Weighted clusters for the spin-1/2 ring-exchange model on the rhombus-decorated tungsten carbide net, K = 0.05

Spins 1/2 sit on the infinite tungsten carbide net with every bond replaced by two paths of two bonds. Its 3D cell has 14 sites (A1, A2, B1 to B12), and B7(−1,0,0) is B7 shifted by (−1,0,0) cells. Each cell's 24 bonds are equivalent, with J = 1: A1–B1, A1–B2, A1–B3, A1–B4, A1–B5, A1–B6, A1–B7(−1,0,0), A1–B8, A1–B9(−1,0,1), A1–B10, A1–B11(0,0,1), A1–B12, A2–B1, A2–B2, A2–B3(0,0,−1), A2–B4(0,−1,−1), A2–B5(1,0,−1), A2–B6(0,−1,−1), A2–B7, A2–B8(0,−1,0), A2–B9, A2–B10(0,−1,0), A2–B11, A2–B12(1,0,0).
H = Σ J Sᵢ·Sⱼ + K Σ R counts each bond once, with K = 0.05 and ħ = 1. Each cell has a term R on the rings A1–B1–A2–B2, A1–B3–A2(0,0,1)–B11(0,0,1), A1–B4–A2(0,1,1)–B6, A1–B5–A2(−1,0,1)–B9(−1,0,1), A1–B7(−1,0,0)–A2(−1,0,0)–B12 and A1–B8–A2(0,1,0)–B10. It is the cyclic permutation of the four spins plus its inverse. Bound the ground-state energy per site, e.

Bounds are rounded outwards (lower ones down, upper ones up). Gaps and percentages come from the printed numbers.

Let c be the mean of ⟨S·S⟩ over the bonds and r that of ⟨R⟩ over the rings. Then e = (12/7)c + (3/140)r. One bond has S·S = −3/4, 1/4 at total spin 0, 1, with levels −0.75, 0.25. R lies between −2 and 2. Term by term, e ≥ −(12/7) × 0.75 − (3/7) × 0.1 > −1.3286.

Any state bounds e from above. These repeat a unit along the given cell vectors, perhaps with commuting or disjoint gates on top, so that interval arithmetic can evaluate them on the infinite lattice.
optimized unit | repeated by | e ≤
14 unentangled spins | (1,0,0) (0,1,0) (0,0,1) | −0.4285
two 14-site clusters | (1,1,−1) (1,0,0) (0,1,1) | −0.4682
two 14-site clusters joined by four 4-site gates | (1,1,−1) (1,0,0) (0,1,1) | −0.4840

For Anderson's cluster bound, spread one cell's total couplings, 24 for c and 0.3 for r, over the matching terms in a cluster, to make an operator W. Averaged over its symmetry copies, ⟨W⟩ = 14e in the ground state, so e ≥ λ/14 for its lowest eigenvalue λ. The weights can be tuned, and other terms added with weights that cancel over equivalent places, since neither changes that average. These are six of 44 clusters tried with tuned weights, each the best trade-off of bound and simplicity in its size range, except III, picked as a weaker contrast:
I, a bond with four of its twelve neighbours: A1, B1, A2, B2, B3, B11(0,0,1)
II, a bond with six of its twelve neighbours: A1, B1, A2, B2, B4, B5, B6, B9(−1,0,1)
III, a square with four of its 20 neighbours and two further sites: A1, B1, A2, B2, B3, B11, B3(0,0,−1), B11(0,0,1), A1(0,0,−1), A2(0,0,1)
IV, a bond with nine of its twelve neighbours: A1, B1, A2, B2, B3, B10, B7(−1,0,0), B4, B5, B8, B12
V, A1 with eleven of its twelve neighbours and one further site: A1, B1, B4, B5, B6, B9(−1,0,1), B8, B12, B2, B10, B7(−1,0,0), B3, A2
VI, A1 with its twelve neighbours and three further sites: A1, B1, B4, B5, B6, B9(−1,0,1), B8, B12, B2, B10, B7(−1,0,0), B3, B11(0,0,1), A2, A2(−1,0,0), A2(0,1,0)

The table has certified lower bounds on e, with the number of free weights in brackets. The gap is from a row's best bound to the best trial state's energy, relative to 0.4894, that state's depth below the infinite-temperature energy 3/560.
cluster | sites | bonds | equal weights | tuned weights | added pair terms | added four-site terms | gap | seconds
I | 6 | 6 | −0.6769 | −0.6373 (2) | −0.6373 (3) | −0.6373 (6) | 31% | <0.1
II | 8 | 8 | −0.6123 | −0.5708 (2) | −0.5708 (3) | −0.5705 (6) | 18% | 0.2
III | 10 | 12 | −0.6707 | −0.6220 (3) | −0.6158 (6) | −0.6156 (30) | 27% | 0.5
IV | 11 | 11 | −0.5606 | −0.5250 (7) | −0.5241 (22) | not run | 8.2% | 0.4
V | 13 | 13 | −0.5397 | −0.5081 (8) | −0.5072 (34) | not run | 4.7% | 2
VI | 16 | 18 | −0.5799 | −0.5002 (2) | −0.5001 (5) | not run | 3.3% | 21
On VI, tuned weights close 83% of the gap from −0.5799 and added pair terms 0.10%. The 8 sites of II beat the 10 of III by 0.0451.

Number the sites of VI from 1 to 16. Each row's terms share its weight evenly.
for | terms | equal weight | mean in a ground state of that W | tuned weight
c | 1–2, 1–7, 1–8, 1–9, 1–10, 1–11 | 8 | −0.244 | 12
c | 1–3, 1–4, 1–5, 1–6, 1–12, 1–13 | 8 | −0.301 | 11.8
c | 2–14, 7–16, 8–15, 9–14, 10–16, 11–15 | 8 | −0.482 | 0.2
r | 1–2–14–9, 1–7–16–10, 1–11–15–8 | 0.3 | 0.314 | 0.3
Equal weights let c be −0.482 on 2–14 but −0.244 on the equivalent 1–2. Tuning gives these two terms the weights 0.033 and 2.0, and both means become −0.291 in a mixture of the tuned W's lowest states. For total Sᶻ = 2, 3, 4, 5, 6, W's lowest levels are −7.0016, −7.0016, −7.0016, −6.9884, −6.9715, and no other sector goes below the least of them. With these rounded weights, interval Cholesky factorization proves W ≥ −7.0017, so e ≥ −0.5002.

The best lower bound is the table's entry for VI with added pair terms, whose certificate isn't printed. So −0.5001 ≤ e ≤ −0.4840, which is 0.0555 to 0.0716 below the unentangled state's −0.4285. Diagonalizing 14 sites with periods (1,0,0) (0,1,0) (0,0,1) gives an uncertified −0.4998.
uncertified mean | optimum of cluster VI | best trial state | difference × coefficient in e
c | −0.2913 | −0.2828 | 0.0146
r | −0.0330 | 0.0349 | 0.0015
The last column adds up to 0.0161, which is cluster VI's gap.

Retuning cluster V, without added terms, at other values of K gives these bounds, beside its uncertified means:
K | e ≥ | c | r
−0.55 | −0.7673 | −0.20 | 1.78
−0.35 | −0.6243 | −0.23 | 1.50
−0.15 | −0.5280 | −0.29 | 0.60
0.25 | −0.5683 | −0.24 | −1.42
0.45 | −0.7149 | −0.22 | −1.76
0.85 | −1.0172 | −0.21 | −1.80
Used as a trial state at another K, the original ground state has energy e + ((3/7)r)(K − 0.05), which can't be below that row's bound. Since e ≤ −0.4840, K = 0.25 gives r ≥ (−0.5683 + 0.4840)/(3/35) ≥ −0.984 and K = −0.15 gives r ≤ (−0.5280 + 0.4840)/(−3/35) ≤ 0.514.